Ising model on the pyrochlore lattice: how to share the energy among clusters

The infinite pyrochlore lattice has sites (0,0,0), (1,1,0), (1,0,1), (0,1,1), repeated with periods (2,2,0), (2,0,2) and (0,2,2), with metric R² = x² + y² + z². Each site has a spin σ = ±1, and H = Σ J σᵢσⱼ − Σ h σᵢ, counting each pair once, with couplings labelled by symmetry class.

class | R² | example | pairs per site
1 | 2 | (0,0,0) to (1,1,0) | 3
3′ | 8 | (0,0,0) to (2,2,0), a site at its midpoint | 3

Bound the ground-state energy per site, E₀, for (J₁, J₃′, h) = (3, −1, 5), (4, 1, 11) and (12, 1, 16).

With spatial averages M = ⟨σ⟩ and C = ⟨σᵢσⱼ⟩, the energy per site is E = 3J₁C₁ + 3J₃′C₃′ − hM. If a cluster's energy ε averages to E over its symmetry images, then E₀ ≥ min ε. Equal shares divide each coefficient by the number of such terms in the cluster. Optimized shares, from a linear program, move weight between terms that are congruent under the lattice's symmetries. Consistent marginals also allow differences of congruent products that are not in H, which average to zero too. Every bound is checked exactly on all states. The clusters need not be nested, and a site's letter also stands for its value.

sites | cluster | terms in M, C₁, C₃′ | states up to symmetry
7 | a (2,1,−1), b (1,2,−1), c (0,0,0), d (1,1,0), e (2,2,0), f (1,0,1), g (0,1,1) | 7, 12, 3 | 26
8 | a (−1,−1,0), b (0,0,0), c (1,1,0), d (2,2,0), e (2,−1,1), f (1,0,1), g (0,1,1), k (−1,2,1) | 8, 10, 4 | 55
10 | a (2,1,−1), b (1,2,−1), c (0,0,0), d (1,1,0), e (2,2,0), f (2,−1,1), g (1,0,1), k (0,1,1), l (1,−1,2), m (2,0,2) | 10, 18, 6 | 312
12 | a (1,2,−1), b (0,0,0), c (1,1,0), d (2,2,0), e (3,3,0), f (1,0,1), g (3,2,1), k (1,−1,2), l (2,0,2), m (3,1,2), o (4,2,2), p (3,0,3) | 12, 18, 12 | 414

The 7-site cluster can be checked by hand. The table below lists its states up to symmetry, with their sums of the terms in M, C₁, C₃′, and their energies.
For (3, −1, 5), equal shares for (M, C₁, C₃′) are (−5/7, 3/4, −1), which gives ε₁ ≥ −47/7. Adding (5/56)(a + b + c + e + f + g) − (15/28)d, which averages to 0, gives ε₁′ ≥ −6.
For (4, 1, 11), equal shares are (−11/7, 1, 1), which gives ε₂ ≥ −46/7. Adding (3/140)(a + b + c + e + f + g) − (9/70)d − (3/20)(ab + ae + be + cf + cg + fg) + (3/20)(ad + bd + cd + de + df + dg), which averages to 0, gives ε₂′ ≥ −32/5.
For (12, 1, 16), equal shares are (−16/7, 3, 1), which gives ε₃ ≥ −107/7. Adding (2/7)(a + b + c + e + f + g) − (12/7)d, which averages to 0, gives ε₃′ ≥ −13.

abcdefg | sums of its terms | 28ε₁ | 4ε₁′ | 7ε₂ | 5ε₂′ | 7ε₃ | ε₃′
+++++++ | 7, 12, 3 | 28 | 4 | 28 | 20 | 161 | 23
++++++− | 5, 6, 1 | −2 | −1 | −6 | −3 | 53 | 7
+++++−− | 3, 4, −1 | 52 | 6 | −12 | −9 | 29 | 3
++++−+− | 3, 0, −1 | −32 | −6 | −40 | −26 | −55 | −9
++++−−− | 1, −2, −3 | 22 | 1 | −46 | −32 | −79 | −13
+++−+++ | 5, 0, 3 | −184 | −22 | −34 | −32 | −59 | −5
+++−++− | 3, −2, 1 | −130 | −15 | −40 | −32 | −83 | −9
+++−+−− | 1, 0, −1 | 8 | 4 | −18 | −15 | −23 | −1
+++−−+− | 1, −4, −1 | −76 | −8 | −46 | −32 | −107 | −13
+++−−−− | −1, −2, −3 | 62 | 11 | −24 | −15 | −47 | −5
++−++−− | 1, 6, −3 | 190 | 25 | 10 | 2 | 89 | 11
++−+−++ | 3, 0, 3 | −144 | −22 | −12 | −6 | −27 | −5
++−+−+− | 1, −2, 1 | −90 | −15 | −18 | −12 | −51 | −9
++−+−−− | −1, 0, −1 | 48 | 4 | 4 | −1 | 9 | −1
++−−+−− | −1, 6, −3 | 230 | 35 | 32 | 19 | 121 | 19
++−−−++ | 1, −4, 3 | −188 | −24 | −18 | −12 | −79 | −9
++−−−+− | −1, −2, 1 | −50 | −5 | 4 | 5 | −19 | −1
++−−−−− | −3, 4, −1 | 172 | 26 | 54 | 39 | 125 | 19
+−++−−− | −1, −4, −1 | −36 | −8 | −24 | −18 | −75 | −13
+−+−−−− | −3, 0, −1 | 88 | 14 | 26 | 22 | 41 | 7
+−−+−−+ | −1, −4, 3 | −148 | −24 | 4 | 2 | −47 | −9
+−−+−−− | −3, −2, 1 | −10 | −5 | 26 | 13 | 13 | −1
+−−−−−+ | −3, 0, 3 | −24 | −2 | 54 | 42 | 69 | 11
+−−−−−− | −5, 6, 1 | 198 | 29 | 104 | 76 | 213 | 31
−−−+−−− | −5, 0, 3 | 16 | −2 | 76 | 44 | 101 | 11
−−−−−−− | −7, 12, 3 | 308 | 44 | 182 | 130 | 385 | 55

For (3, −1, 5), take σ = −1 only where x ≡ 0 mod 2 (4-site cell). Its moments (M, C₁, C₃′) are (0, −1/3, 1), so E₀ ≤ −6. The table gives a lowest state of each cluster under equal shares, and its lower bounds. Gaps, in brackets, are relative to the ordering energy (a uniformly random configuration’s energy minus this one’s), 6. Consistent marginals gain nothing over optimized shares on these clusters. An entry “same” repeats the bound to its left.

sites | lowest state | equal | optimized
7 | ++−−−++ | −47/7 (12%) | −6
8 | +−+−+−+− | −42/5 (40%) | −6
10 | +−+−++−+−+ | −7 (17%) | −6
12 | ++−+−++−+−++ | −23/3 (28%) | same

So E₀ = −6. On 7 sites equal shares pick ++−−−++, which, averaged over the cluster's symmetries, gives ⟨d⟩ = −1 but ⟨a⟩ = 1/3, although these are congruent.

For (4, 1, 11), take σ = −1 only where 3x + 5y − z ≡ 0, 2, 10, 12, 18 mod 24 (24-site cell). Its moments are (1/4, −1/6, −7/18), so E₀ ≤ −71/12. Gaps, in brackets, are relative to the ordering energy, 71/12. Consistent marginals gain nothing over optimized shares on these clusters.

sites | lowest state | equal | optimized
7 | ++++−−− | −46/7 (11%) | −32/5 (8.2%)
8 | +−−+−++− | −51/5 (72%) | −32/5 (8.2%)
10 | +++−−+−++− | −36/5 (22%) | −32/5 (8.2%)
12 | +++−+−+++−++ | −19/2 (61%) | −26/3 (46%)

So −32/5 ≤ E₀ ≤ −71/12. On 7 sites equal shares pick ++++−−−, which gives ⟨ad⟩ = 0 but ⟨ab⟩ = −1/3.

For (12, 1, 16), take σ = −1 only where 2x + y ≡ 0, 1 mod 4 (8-site cell). Its moments are (0, −1/3, −1/3), so E₀ ≤ −13. Gaps, in brackets, are relative to the ordering energy, 13. Consistent marginals gain nothing over optimized shares on these clusters.

sites | lowest state | equal | optimized
7 | +++−−+− | −107/7 (18%) | −13
8 | +−−+−++− | −123/5 (89%) | −13
10 | +++−−+−++− | −81/5 (25%) | −13
12 | +++−+−+++−++ | −20 (54%) | −55/3 (41%)

So E₀ = −13.

The linear programs for the two largest clusters took 0.1 s on 10 sites and 0.1 s on 12 sites.